Weighted cluster bounds for the Hubbard model with exchange on the Lieb ladder at n = 1

Spin-½ electrons move on an infinite one-dimensional lattice with sites A, B, C, D and E in each cell. Each cell's bonds, with the far end's cell offset in brackets, are of two types:
  α: A–C, B–D, C–A(1), D–B(1)
  β: A–E, B–E
Coordination numbers are 3 for A and B, and 2 for C, D and E.

  H = Σ_bonds [−t T_ij + J S_i·S_j] + Σ_sites (U/2) q_i²,

with T_ij = Σ_σ (c†_iσ c_jσ + h.c.), q_i = n_i − 1 and S_i the spin at i. Here t = 1, J = 0.4 and U = 6. There is n = 1 electron per site, and e is the ground-state energy per site. How well do clusters of 2 to 8 sites bound e from below?

Bounds are rounded outwards (lower ones down, upper ones up), and levels are rounded down unless marked “about”. Unless stated otherwise, gaps and percentages come from the printed numbers.

Single bonds. Sharing each site's terms equally among its bonds writes H as a sum of two-site operators h.
  α, 4 per cell (1 = A, 2 = C): h = −T_12 + 0.4 S_1·S_2 + q_1² + 1.5 q_2². Its covalent and even ionic singlets form [[−0.3, −2], [−2, 2.5]]. With N = 0 to 4 electrons the lowest levels are 2.5, 1.25 − 0.25√17 ≥ 0.2192, 1.1 − 0.2√149 ≥ −1.3414, 1.25 − 0.25√17 ≥ 0.2192 and 2.5.
  β, 2 per cell (1 = A, 2 = E): the same h as α.
The minima add, so e ≥ [4 × (−1.3414) + 2 × (−1.3414)]/5 ≥ −1.6097.

Upper bounds come from trial states. Uncorrelated sites, filled at random so as to minimize just the on-site terms, have energy 0. A Hartree–Fock state (local spins up to 0.45, a net spin of 0.10 per site) gives e ≤ −0.4915. Matrix-product states of bond dimension 16, 40 and 100 give e ≤ −0.6069, −0.6135 and −0.6146, the last with Sᶻ = 1/2 per cell. A gap is the distance from a lower bound to −0.6146, relative to the energy 0.6146 gained over the uncorrelated sites.

Anderson's clusters. Averaging a ground state over the lattice's symmetries keeps its energy and gives equivalent terms equal means. The equivalent sites are A ~ B and C ~ D. So if a cluster operator h has the same total coefficient, for each type of term, as one cell of H, then 5e = ⟨h⟩, which is at least the lowest level λ of h over all sectors of particle number and Sᶻ. Particle–hole symmetry makes a chemical potential unnecessary. A cluster's means refer to the lowest state of h, or to a mixture if there are several. The table gives the lower bound on e when each total is shared equally, and when the shares are optimized. Sites are named by position, so B1 is site B of cell 1.
row | sites | shape | bonds | largest sector | equal weights | optimized | gap | seconds
(a) | A0 C0 E0 | path | 1α 1β | 9 | −1.0977 | −1.0977 | 79% | <0.1
(b) | A0 B0 C0 E0 | path | 1α 2β | 36 | −1.3180 | −1.0756 | 75% | <0.1
(c) | C0 A1 C1 E1 | star | 2α 1β | 36 | −0.7689 | −0.7689 | 25% | <0.1
(d) | A0 B0 C0 D0 E0 | path | 2α 2β | 100 | −1.0742 | −1.0742 | 75% | <0.1
(e) | C0 A1 B1 C1 E1 | tree | 2α 2β | 100 | −0.9190 | −0.7312 | 19% | 0.1
(f) | C0 D0 A1 B1 C1 E1 | tree | 3α 2β | 400 | −0.8381 | −0.7312 | 19% | 0.4
(g) | A0 C0 A1 B1 C1 E1 | tree | 3α 2β | 400 | −0.9180 | −0.6700 | 9.0% | 0.6
(h) | C0 D0 A1 B1 C1 D1 E1 | tree | 4α 2β | 1225 | −0.7235 | −0.7235 | 18% | 0.2
(i) | A0 C0 A1 B1 C1 E1 A2 | tree | 4α 2β | 1225 | −0.8431 | −0.6580 | 7.1% | 1
(j) | A0 B0 C0 D0 E0 A1 B1 E1 | 8-ring | 4α 4β | 4900 | −0.7878 | −0.7878 | 28% | 1
(k) | A0 C0 D0 A1 B1 C1 D1 E1 | tree | 5α 2β | 4900 | −0.7737 | −0.6597 | 7.3% | 10
With equal weights (b), (d), (e), (f), (g), (i), (j) and (k) each lose to some smaller cluster. Optimized, (g) with 6 sites beats every equal-weight row. At equal size, optimized (k) beats (j) despite having fewer bonds.

Number the sites as listed, from 1. Row (b) has bonds α 13, β 14 24. Its optimized weights round to
  h = −4 T_13 − 1.57 T_14 − 0.43 T_24 + 1.6 S_1·S_3 + 1.05 S_1·S_4 − 0.25 S_2·S_4 + 6 q_1² + 6 q_3² + 3 q_4².
With 0, 1, 2, … electrons the lowest levels are about 15.00, 4.82, −2.54, −5.378, −5.378, −5.378, −2.54, 4.82, 15.00. The proved minimum gives e ≥ −5.3784/5 ≥ −1.0757. A separate certificate, not shown, has less rounded coefficients, and its own minimum over all particle numbers gives −1.0756.

Row (e) has bonds α 12 24, β 25 35. Its optimized weights round to
  h = −4(T_12 + T_24)/2 − 1.52 T_25 − 0.48 T_35 + 1.6(S_1·S_2 + S_2·S_4)/2 + 1.11 S_2·S_5 − 0.31 S_3·S_5 + 6 q_2² + 6(q_1² + q_4²)/2 + 3 q_5².
The levels are about 15.00, 6.95, 1.48, −1.27, −3.656, −3.656, −3.656, −1.27, 1.48, 6.95, 15.00. The proved minimum gives e ≥ −3.6564/5 ≥ −0.7313. A separate certificate with less rounded coefficients gives −0.7312.

Row (g) has bonds α 12 23 35, β 36 46. Its optimized weights round to
  h = −0.83 T_12 − 2.02 T_23 − 1.15 T_35 − 1.55 T_36 − 0.45 T_46 − 0.53 S_1·S_2 + 0.79 S_2·S_3 + 1.34 S_3·S_5 + 1.07 S_3·S_6 − 0.27 S_4·S_6 + 0.04 q_1² + 5.96 q_3² + 5.68 q_2² + 0.32 q_5² + 3 q_6².
The levels are about 15.00, 6.76, 0.54, −2.55, −3.29, −3.347, −3.351, −3.347, −3.29, −2.55, 0.54, 6.76, 15.00. The proved minimum gives e ≥ −3.3510/5 = −0.6702. A separate certificate with less rounded coefficients gives −0.6700.

Row (i) has bonds α 12 23 35 57, β 36 46. In its certificate, h is the sum over rows of the coefficient times the average of the operators.
operators | equal share | mean at equal shares (uncertified) | optimized coefficient, rounded
T_ij on α bonds, total −4:
  T_12, T_57 | 1/2 | 1.13 | −0.94
  T_23, T_35 | 1/2 | 0.70 | −3.06
T_ij on β bonds, total −2:
  T_36 | 1/2 | 0.70 | −1.53
  T_46 | 1/2 | 1.13 | −0.47
q_i² on A and B, total 6:
  q_1², q_7² | 1/2 | 0.11 | 0.1
  q_3² | 1/4 | 0.18 | 5.85
  q_4² | 1/4 | 0.11 | 0.05
S_i·S_j on α bonds, total 1.6:
  S_1·S_2, S_5·S_7 | 1/2 | −0.53 | −0.39
  S_2·S_3, S_3·S_5 | 1/2 | −0.23 | 1.99
S_i·S_j on β bonds, total 0.8:
  S_3·S_6 | 1/2 | −0.23 | 0.99
  S_4·S_6 | 1/2 | −0.53 | −0.19
The terms that leave no choice add 6(q_2² + q_5²)/2 + 3 q_6².
The levels are about 15.00, 7.56, 2.43, −0.34, −3.03, −3.14, −3.266, −3.290, −3.266, −3.14, −3.03, −0.34, 2.43, 7.56, 15.00. The proved minimum gives e ≥ −3.2901/5 ≥ −0.6581. A separate certificate with less rounded coefficients gives −0.6580. Equal weights let ⟨T_46⟩ exceed ⟨T_36⟩ by 0.43, and the optimum brings both to about 0.73.

Reweighting (i) gains 0.1851, or 81% of its gap at equal weights. By the unrounded bounds of separate runs, reweighting only S_i·S_j gives 52% of that gain, only T_ij gives 20% and only q_i² gives 5%. Reweighting all but S_i·S_j gives 87%, all but T_ij gives 57% and all but q_i² gives 56%.

The gap 0.0434 of (i) splits among the terms of H by the difference of their uncertified means:
term | coefficient per site | mean in the bound | in the best trial state | part of the gap
T_ij on α bonds | −0.8 | 0.7262 | 0.6567 | 0.056
T_ij on β bonds | −0.4 | 0.7262 | 0.6593 | 0.027
q_i² on A and B | 1.2 | 0.1468 | 0.1330 | −0.017
q_i² on C and D | 1.2 | 0.1092 | 0.0940 | −0.018
q_i² on E | 0.6 | 0.1091 | 0.0943 | −0.009
S_i·S_j on α bonds | 0.32 | −0.3316 | −0.3208 | 0.003
S_i·S_j on β bonds | 0.16 | −0.3316 | −0.3241 | 0.001

Result: −0.6580 ≤ e ≤ −0.6146, a gap of 7.1%. The lower bound comes from the separate certificate for row (i). The best mean-field energy found, −0.4915, is too high by 0.1231 to 0.1665.